A ladder of bounds on the lowest ¹Σ⁺, ³Σ⁺ and ³Π levels of Li₃H⁸⁺ (line with spacings R, 2R and R, R = 1 bohr)

Two electrons move in the continuum around fixed nuclei: Li(1), Li(2), Li(3) and H lie on a line in that order, with spacings R, 2R and R, where R = 1. In atomic units Ĥ = h₁ + h₂ + 1/r₁₂, with h = −∇²/2 − 3/r_Li(1) − 3/r_Li(2) − 3/r_Li(3) − 1/r_H. Energies omit the nuclear repulsion, 3/1 + 9/1 + 9/2 + 3/3 + 9/3 + 3/4 = 21.25. The point group is C∞v, of whose rotations about the z axis only multiples of 45° are used to sort the states. In each of the sectors ¹Σ⁺ (totally symmetric), ³Σ⁺ and ³Π (transforming like x), the levels are E₀ ≤ E₁ ≤ …, with each multiplet counted once. Enclose E₀.

Bounds are rounded outwards (lower ones and ρ down, upper ones up). Percentage gaps come from the printed numbers.

The simplest bound unites the centres. With the hydrogen-like g_A = −∇²/2 − 10/r_A, h = (3/10)g_Li(1) + (3/10)g_Li(2) + (3/10)g_Li(3) + (1/10)g_H, so dropping the repulsion and filling each g's shells gives at least −100 for singlets (1s²) and −62.5 for triplets (1s 2s). The states of h below −2.8 are counted by the eigenvalues above 1 of its Birman–Schwinger kernel. Expanding that in 1540 Sturmians, with a bound on the rest, shows that eigenvalue number 19 is at most 0.988, so there are only 18: 8×σ + 4×π + δ. Gaussian orbitals |i⟩ approximate those, and 5×σ + 3×π more allow for correlation. Bounds on their residuals prove h ≥ Σ eᵢ|i⟩⟨i| − 2.8(1 − P), where P projects on all 29. These are the main ones used below, with their radius about the centre of charge, their mean inverse distance from each kind of centre (which shows where they sit) and their e:

orbital | √⟨r²⟩ | ⟨1/r_Li(1)⟩ | ⟨1/r_Li(2)⟩ | ⟨1/r_Li(3)⟩ | ⟨1/r_H⟩ | e
1σ | 1.15 | 1.76 | 2.40 | 0.44 | 0.30 | −9.773
2σ | 1.48 | 0.64 | 0.67 | 2.60 | 0.89 | −8.034
3σ | 1.44 | 2.11 | 1.67 | 0.82 | 0.40 | −7.842
1π | 1.45 | 0.88 | 1.04 | 0.45 | 0.31 | −5.001
4σ | 1.4 | 0.57 | 0.96 | 0.88 | 0.66 | −4.874
2π | 1.8 | 0.50 | 0.57 | 0.83 | 0.57 | −4.114
3π | 2.1 | 0.65 | 0.65 | 0.58 | 0.47 | −3.354

¹Σ⁺ has 13·14/2 (σ⊗σ) + 7·8/2 (π⊗π) + 1·2/2 (δ⊗δ) = 120 configurations. ³Σ⁺ has 13·12/2 (σ⊗σ) + 7·6/2 (π⊗π) = 99 configurations. ³Π has 13·7 (σ⊗π) + 7·1 (π⊗δ) = 98 configurations. Without repulsion a configuration has its bare energy, the sum of its e. A state with an electron outside P is only known to lie above −9.773 − 2.8 = −12.573, a ceiling on every bound from these orbitals. Bazley's projection restores part of the repulsion: by Cauchy–Schwarz, 1/r₁₂ is at least the operator that is (Q r₁₂ Q)⁻¹ on a set Q of configurations and 0 elsewhere, so that replacement lowers every level.

Alone in Q, a configuration is lifted by 1/⟨r₁₂⟩, which is less than its true ⟨1/r₁₂⟩, while the others stay at their bare energies. The lowest few are:

sector | configuration | bare | ⟨r₁₂⟩ | bare + 1/⟨r₁₂⟩ | ⟨1/r₁₂⟩
¹Σ⁺ | (1σ)² | −9.773 − 9.773 = −19.546 | 0.8219 | −18.33 | 1.63
¹Σ⁺ | 1σ 2σ | −9.773 − 8.034 = −17.807 | 2.161 | −17.34 | 0.649
¹Σ⁺ | 1σ 3σ | −9.773 − 7.842 = −17.615 | 0.9772 | −16.59 | 1.72
¹Σ⁺ | (2σ)² | −8.034 − 8.034 = −16.068 | 1.212 | −15.24 | 1.49
³Σ⁺ | 1σ 2σ | −9.773 − 8.034 = −17.807 | 2.246 | −17.36 | 0.513
³Σ⁺ | 1σ 3σ | −9.773 − 7.842 = −17.615 | 1.356 | −16.88 | 0.888
³Σ⁺ | 2σ 3σ | −8.034 − 7.842 = −15.876 | 2.651 | −15.50 | 0.415
³Σ⁺ | 1σ 4σ | −9.773 − 4.874 = −14.647 | 1.838 | −14.10 | 0.671
³Π | 1σ 1π | −9.773 − 5.001 = −14.774 | 1.348 | −14.03 | 0.876
³Π | 1σ 2π | −9.773 − 4.114 = −13.887 | 2.252 | −13.44 | 0.526
³Π | 1σ 3π | −9.773 − 3.354 = −13.127 | 2.069 | −12.64 | 0.618
³Π | 2σ 1π | −8.034 − 5.001 = −13.035 | 2.300 | −12.60 | 0.504

With Q made of all configurations of the lowest orbitals (23 s in all), each sector's first two levels are bounded as follows:

orbitals | size of Q in ¹Σ⁺ | E₀ ≥ | E₁ ≥ | size of Q in ³Σ⁺ | E₀ ≥ | E₁ ≥ | size of Q in ³Π | E₀ ≥ | E₁ ≥
1 | 1 | −18.330 | −17.807 | 0 | −17.807 | −17.615 | 0 | −14.774 | −13.887
2 | 3 | −18.328 | −17.615 | 1 | −17.615 | −17.362 | 0 | −14.774 | −13.887
3 | 6 | −18.267 | −17.358 | 3 | −17.365 | −16.783 | 0 | −14.774 | −13.887
5 | 7 | −18.259 | −17.358 | 3 | −17.365 | −16.783 | 3 | −14.031 | −13.887
7 | 16 | −18.230 | −17.351 | 10 | −17.359 | −16.767 | 5 | −14.024 | −13.887
11 | 31 | −18.219 | −17.350 | 22 | −17.358 | −16.751 | 14 | −14.015 | −13.419
18 | 47 | −18.209 | −17.350 | 34 | −17.357 | −16.747 | 36 | −13.991 | −13.406
24 | 77 | −18.185 | −17.348 | 60 | −17.356 | −16.738 | 66 | −13.983 | −13.395
29 | 120 | −18.131 | −17.347 | 99 | −17.355 | −16.706 | 98 | −13.963 | −13.391

For a normalized ψ of K symmetrized correlated Gaussians, λ = ⟨Ĥ⟩ is an upper bound and r = (Ĥ − λ)ψ is the residual. If λ < ρ ≤ E₁, then (Ĥ − E₀)(Ĥ − ρ) ≥ 0, which gives Temple's E₀ ≥ λ − ‖r‖²/(ρ − λ). Even with half its kinetic energy, h is certified to stay above −16.9. So with T the electrons' kinetic energy and any s > 0, Ĥ + c ≥ (T + s)/2 for c = 33.8 + s/2. Dividing the product by Ĥ + c discounts the residual's short wavelengths, and gives the weighted bound E₀ ≥ λ − μ(ρ + c)/(ρ − λ) for a certified μ ≥ 2⟨r|(T + s)⁻¹|r⟩. Both norms are rounded up far enough to cover the rounding of λ.

¹Σ⁺ has ρ = −17.347, s = 5 and c = 36.3:

K | λ | ‖r‖² | μ | Temple's bound | weighted bound | seconds
4 | −17.743 | 39.1 | 0.485 | −116.5 | −40.956 | 0.2
8 | −17.935 | 28.9 | 0.185 | −67.1 | −23.899 | 0.5
16 | −18.005 | 15.5 | 0.0415 | −41.6 | −19.201 | 1.0
32 | −18.021 | 9.58 | 0.0103 | −32.3 | −18.311 | 2.2
64 | −18.0263 | 4.33 | 0.00169 | −24.41 | −18.0735 | 4.7
128 | −18.02694 | 1.94 | 0.000172 | −20.89 | −18.03174 | 14
256 | −18.027003 | 0.654 | 1.46×10⁻⁵ | −18.989 | −18.027410 | 43

In the last row ρ − λ = 0.680003, so the weighted bound subtracts 1.46×10⁻⁵·18.953/0.680003 ≤ 0.000407.

³Σ⁺ has ρ = −16.706, s = 5 and c = 36.3:

K | λ | ‖r‖² | μ | Temple's bound | weighted bound | seconds
4 | −16.934 | 46.6 | 0.723 | −221.4 | −79.068 | 0.1
8 | −17.192 | 34.3 | 0.243 | −87.8 | −26.989 | 0.2
16 | −17.303 | 21.9 | 0.0584 | −54.0 | −19.220 | 0.5
32 | −17.327 | 12.7 | 0.0165 | −37.8 | −17.848 | 1.3
64 | −17.3335 | 5.36 | 0.00217 | −25.88 | −17.4013 | 4.0
128 | −17.33438 | 2.15 | 0.000227 | −20.76 | −17.34146 | 13
256 | −17.334466 | 0.862 | 2.23×10⁻⁵ | −18.71 | −17.335162 | 41

In the last row ρ − λ = 0.628466, so the weighted bound subtracts 2.23×10⁻⁵·19.594/0.628466 ≤ 0.000696.

³Π has ρ = −13.391, s = 10 and c = 38.8 (its Gaussians also reach ³Φ, which Bazley's bound puts above −12.573):

K | λ | ‖r‖² | μ | Temple's bound | weighted bound | seconds
4 | −13.713 | 21.4 | 0.244 | −80.2 | −32.968 | 0.2
8 | −13.842 | 16.8 | 0.118 | −51.1 | −20.491 | 0.5
16 | −13.903 | 10.8 | 0.0425 | −35.0 | −16.013 | 1.1
32 | −13.926 | 6.15 | 0.0112 | −25.5 | −14.458 | 2.3
64 | −13.931 | 3.29 | 0.00223 | −20.03 | −14.036 | 5.8
128 | −13.9321 | 1.50 | 0.000413 | −16.71 | −13.9515 | 21
256 | −13.93227 | 0.628 | 9.93×10⁻⁵ | −15.10 | −13.93694 | 66

In the last row ρ − λ = 0.54127, so the weighted bound subtracts 9.93×10⁻⁵·25.409/0.54127 ≤ 0.00467.

Here are the lower bounds together. In brackets is each one's gap to the best upper bound, relative to the ionization energy (the ion's ground energy, from a separate trial function, less this level's upper bound: −9.759 + 18.027 = 8.268 for ¹Σ⁺, −9.759 + 17.334 = 7.575 for ³Σ⁺, −9.759 + 13.932 = 4.173 for ³Π).

method | ¹Σ⁺ | ³Σ⁺ | ³Π
united centres | −100 (991%) | −62.5 (596%) | −62.5 (1164%)
bare | −19.546 (18%) | −17.807 (6.2%) | −14.774 (20%)
Bazley, one configuration | −18.330 (3.7%) | −17.615 (3.7%) | −14.033 (2.4%)
Bazley, 29 orbitals | −18.131 (1.3%) | −17.355 (0.27%) | −13.963 (0.74%)
Temple | −18.989 (12%) | −18.71 (18%) | −15.10 (28%)
weighted | −18.027410 (0.0049%) | −17.335162 (0.0092%) | −13.93694 (0.11%)
E₀ ∈ | [−18.027410, −18.027003] | [−17.335162, −17.334466] | [−13.93694, −13.93227]

³Σ⁺ − ¹Σ⁺ is in [0.691841, 0.692944], and the first row whose bound on ³Σ⁺ proves that order is "bare". ³Π − ¹Σ⁺ is in [4.090063, 4.095140], and the first row whose bound on ³Π proves that order is "bare". Adding 21.25 for the centres puts ¹Σ⁺ above 3.222, at least 12.222 above separated ground-state Li²⁺ + Li²⁺ + Li³⁺ + H⁺ (−9/2 − 9/2 = −9). Adding 21.25 for the centres puts ³Σ⁺ above 3.914, at least 12.914 above separated ground-state Li²⁺ + Li²⁺ + Li³⁺ + H⁺. The lowest triplet is ³Σ⁺, as the same methods give ³Π ≥ −13.93694 and at least −12.573 in every other sector. The last trial functions have these means, which are not bounds (Σ runs over the electrons, and equivalent centres are averaged):

state | kinetic energy | r₁₂ | 1/r₁₂ | Σ1/r_Li(1) | Σ1/r_Li(2) | Σ1/r_Li(3) | Σ1/r_H
¹Σ⁺ | 8.053 | 0.949 | 1.366 | 3.653 | 4.421 | 0.874 | 0.601
³Σ⁺ | 8.804 | 2.47 | 0.433 | 2.210 | 2.817 | 3.398 | 1.298
³Π | 6.189 | 1.55 | 0.771 | 2.576 | 3.245 | 0.928 | 0.644